Frustrated array of π junctions on the breathing pyrochlore lattice: moment bootstrap

On the infinite breathing pyrochlore lattice (up and down tetrahedra share corners), each site has a phase θ and an integer charge n = −i∂/∂θ. A site has 3 up bonds and 3 down bonds. With θ_ij = θ_i − θ_j,
H = ½ Σ n_i² + 0.1 Σ_up cos θ_ij + 0.3 Σ_down cos θ_ij.
Bound the ground-state energy per site, e.

Bounds and proved ranges are rounded outwards (lower ends down, upper ends up). Gaps come from the rounded bounds.

A first lower bound is an uncertainty relation. Let C + iS = −0.1 Σ_up exp i(θ − θ_j) − 0.3 Σ_down exp i(θ − θ_j) around a site, so that C² + S² ≤ 1.44. For A = n − i(1/2)S, A†A ≥ 0 reads n² ≥ ½C − ¼S². A site's energy is at least ½n² − ½C ≥ (1/8)C² − ¼C − 0.18, so e ≥ −0.305.

Trial states give the upper bounds 0 from mean-field theory, which has n = 0; −0.0411 from a product of clusters of 4 sites.

The bootstrap works with the moments of a large periodic lattice's ground state, which stays a ground state when averaged over the space group, complex conjugation, the global phase and (θ, n) → (−θ, −n). Let 1 be a neighbour of site 0 across an up bond and 2 be a neighbour across a down bond, with a prime for another such neighbour, and average over the choices. Products are Weyl-ordered. Then
e = ½⟨n²⟩ + 0.15⟨cos(θ₀ − θ₁)⟩ + 0.45⟨cos(θ₀ − θ₂)⟩.
Minimizing this under constraints that the ground state obeys gives a lower bound. For any operators O, the matrix ⟨O†O′⟩ is positive (positivity), and ⟨[H, O]⟩ = 0 (stationarity). As no O can lower the energy, the matrix G(O, O′) = ½⟨O†[H, O′] + O′†[H, O]⟩ is positive too (stability). For example,
⟨[H, n₀ exp i(θ₀ − θ₁)]⟩ = 0.05 + 0.1⟨cos(θ₁ − θ₁′)⟩ + 0.45⟨cos(θ₁ − θ₂)⟩ − ⟨n₀n₁ cos(θ₀ − θ₁)⟩ + ⟨n₀² cos(θ₀ − θ₁)⟩ − 0.05⟨cos(2θ₀ − 2θ₁)⟩ − 0.1⟨cos(2θ₀ − θ₁ − θ₁′)⟩ − 0.45⟨cos(2θ₀ − θ₁ − θ₂)⟩ = 0
⟨[H, n₀ exp i(θ₀ − θ₂)]⟩ = 0.15 + 0.15⟨cos(θ₁ − θ₂)⟩ + 0.3⟨cos(θ₂ − θ₂′)⟩ − ⟨n₀n₂ cos(θ₀ − θ₂)⟩ + ⟨n₀² cos(θ₀ − θ₂)⟩ − 0.15⟨cos(2θ₀ − 2θ₂)⟩ − 0.15⟨cos(2θ₀ − θ₁ − θ₂)⟩ − 0.3⟨cos(2θ₀ − θ₂ − θ₂′)⟩ = 0
G(n, n) = −0.15⟨cos(θ₀ − θ₁)⟩ − 0.45⟨cos(θ₀ − θ₂)⟩
G(exp(iθ), exp(iθ)) = 1/2
G(n exp(iθ), n exp(iθ)) = 1/8 + (3/2)⟨n²⟩ − 0.15⟨cos(θ₀ − θ₁)⟩ − 0.45⟨cos(θ₀ − θ₂)⟩
G(exp(iθ), n exp(iθ)) = 1/4 + ⟨n²⟩

The first rung is positivity for the operators 1, n₀, and n_j and exp ±iθ_0j for the 6 neighbours j of site 0. Later rungs add stationarity and stability, which grow with the moments in use, and these groups of operators (not counting any that the first rung has):
phases (25 operators): exp iθ within two steps
far (66 operators): n and exp iθ_ij on bonds with an end within one step
two-step (66 operators): exp iθ_ik for two-step paths ijk that contain site 0
doubles (12 operators): exp 2iθ_ij on bonds at site 0
kicks (38 operators): exp iθ_i times 1, n_i, n_j or exp iθ_ij on the same bonds
currents (24 operators): n_i exp ±iθ_ij there
Each dual certificate is checked in interval arithmetic. Its residual is controlled by a priori bounds from ⟨n²⟩ ≤ 1.3, which holds because e is at most the energy of n = 0.

Each row keeps the earlier constraints. Where there was a choice, the first column shows the gap that each candidate would leave, and the best was taken. Gaps to −0.0411 are relative to the best trial state's gain over the state n = 0, which is 0.0411.
gap if added | added | moments | largest matrix | e ≥ | gap | seconds (other candidates excluded)
– | first rung | 15 | 20 | −0.0844 | 105% | 0.01
phases 105%, far 100%, two-step 75%, doubles 105%, kicks 40%, currents 41%, stationarity 105%, stability 105% | kicks | 53 | 38 | −0.0574 | 40% | 0.02
phases 40%, far 40%, two-step 40%, doubles 40%, currents 40%, stationarity 38%, stability 39% | stationarity | 53 | 38 | −0.0567 | 38% | 0.04
phases 38%, far 38%, two-step 38%, doubles 38%, currents 35%, stability 37% | currents | 71 | 44 | −0.0556 | 35% | 0.06
phases 35%, far 35%, two-step 33%, doubles 34%, stability 32% | stability | 246 | 44 | −0.0542 | 32% | 0.3
phases 30%, far 31%, two-step 28%, doubles 30% | two-step | 601 | 110 | −0.0525 | 28% | 1
phases 28%, far 28%, doubles 27% | doubles | 703 | 122 | −0.0520 | 27% | 2
phases 27%, far 27% | phases | 864 | 122 | −0.0520 | 27% | 2
– | far | 1292 | 176 | −0.0519 | 26% | 6
The last rung has 135 stationarity equations. Its gap is 34% without currents, 31% without stability, 28% without stationarity, 28% without two-step, 27% without doubles, 27% without far, 27% without kicks and 27% without phases.

Some optimal moments of the first and last rungs follow. They are uncertified, and quantities at an optimum use their unrounded values. Extremizing a moment on the last rung, with the energy held below the best trial state's, proves a range for it. A dash marks a first-rung moment that isn't in e, or a range that wasn't calculated.
moment | first rung | last rung | proved range
⟨n²⟩ | 0.072 | 0.076 | 0.045 to 0.125
⟨cos(θ₀ − θ₁)⟩ | −0.20 | −0.11 | −0.16 to −0.02
⟨cos(θ₀ − θ₂)⟩ | −0.201 | −0.163 | −0.182 to −0.123
⟨n₀n₁⟩ | – | −0.006 | –
⟨cos(2θ₀ − 2θ₁)⟩ | – | 0.021 | –
At the last optimum, G(exp(iθ), n exp(iθ))² ≤ G(exp(iθ), exp(iθ)) G(n exp(iθ), n exp(iθ)) reads 0.326² ≤ 0.500 × 0.328. In all, −0.0519 ≤ e ≤ −0.0411. Fitted to the last rung's moments, the operator A ≈ n₀ + 0.11i Σ_up sin θ_0j + 0.24i Σ_down sin θ_0j + 0.0029i Σ_up sin 2θ_0j − 0.0004i Σ_down sin 2θ_0j has ⟨A†A⟩ = 0.00052 before rounding, against 0.076 for its first term alone, so its square is a nearly tight constraint.

With kicks, stationarity, currents, stability and two-step added, at other Josephson couplings:
factor | e ≥ | trial state's e | ⟨n²⟩
1/4 | −0.00418 | −0.00365 | 0.0066 to 0.0106
1/2 | −0.0153 | −0.0128 | 0.018 to 0.042
2 | −0.161 | −0.119 | 0.08 to 0.31
4 | −0.44 | −0.32 | 0.17 to 0.58